Relaxation rate of a birth–death process with inflow

A count n = 0, 1, 2, … rises by one at rate b(n) = 16 (inflow) and falls by one at rate d(n) = n(n − 1) + 8 min(n, 3) (pairwise competition + service). Bound the generator's gap Δ, with no cut-off on n.

Bounds are rounded outwards (lower ones down, upper ones up), and the constant B in Hardy's inequality is rounded up. Percentages come from the printed bounds.

For any observable f, the differences f(n+1) − f(n) decay under a tridiagonal matrix whose row n is −d(n), a(n) = b(n) + d(n+1), −b(n+1). Constants drop out, so its lowest level is Δ. A positive trial vector with successive ratios v(n) gives Chen's Barta-type bound Δ ≥ inf κ(n), κ = a(n) − d(n)/v(n−1) − b(n+1)v(n).
With v = 1, κ = 2n for n ≥ 3, and runs 8, 10, 12, 6, 8, 10, …. Its least value is at n = 3, so Δ ≥ 6.
With v = 21/20, κ = (5n² + 205n + 36)/105 for n ≥ 3, and runs 7.2, 9.58, 422/35, 232/35, 312/35, 11.3, …. Its least value is at n = 3, so Δ ≥ 232/35.

From π(n+1)/π(n) = b(n)/d(n+1), the equilibrium π runs 0.16, 0.31, 0.28, 0.15, 0.066, 0.024, 0.0071, …, with median 2. Hardy's inequality gives Δ ≥ 1/(4B), where B is the largest product of a tail's probability and the resistance Σ1/(πb) between it and the median. From the unrounded π, the largest on each side are 0.1572 × 0.5962 for n ≤ 0 and 0.09964 × 0.6428 for n ≥ 4. So Δ ≥ 1/(4 × 0.0938) ≥ 2.66.

To force κ ≥ x, take p(n) = b(n+1)v(n) from the pivots p(n) = a(n) − x − b(n)d(n)/p(n−1):
n | b | d | a | p at x = 9.4, rounded down | at 9.5, up
0 | 16 | 0 | 24 | 14.6 | 14.5
1 | 16 | 8 | 34 | 15.83 | 15.68
2 | 16 | 18 | 46 | 18.4 | 18.14
3 | 16 | 30 | 52 | 16.51 | 16.04
4 | 16 | 36 | 60 | 15.71 | 14.59
5 | 16 | 44 | 70 | 15.78 | 12.25
6 | 16 | 54 | 82 | 17.84 | 1.97
7 | 16 | 66 | 96 | – | −449.5
As p(6) ≥ b(7), continue with v = 1. Then κ(7 + j) − 9.4 ≥ 2j + 4.6 ≥ 0, so Δ ≥ 9.4. The pivot −449.5 shows that a finite block has a level at or below 9.5, so Δ ≤ 9.5.

The same two tests, with x optimized:
pivots kept | tail v | Δ ≥ | Δ ≤ | width over the best upper bound | seconds
2 | 7/6 | 7.55 | 16.7 | 97% | 0.02
3 | 4/3 | 8.16 | 13.3 | 55% | 0.02
5 | 1 | 9.378 | 10.23 | 9.0% | 0.02
6 | 1 | 9.396 | 9.71 | 3.3% | 0.02
8 | 1 | 9.4257 | 9.445 | 0.20% | 0.02
9 | 1 | 9.42757 | 9.4308 | 0.034% | 0.03
11 | 1 | 9.42793 | 9.42799 | <0.001% | 0.02

So 9.42793 ≤ Δ ≤ 9.42799, a width of under 0.001% of the upper bound. Hardy reaches 28% of that bound, and v = 21/20 reaches 70%. The test function n has ⟨b⟩/Var n ≈ 16.0/1.69, about 1.00 times that bound (uncertified).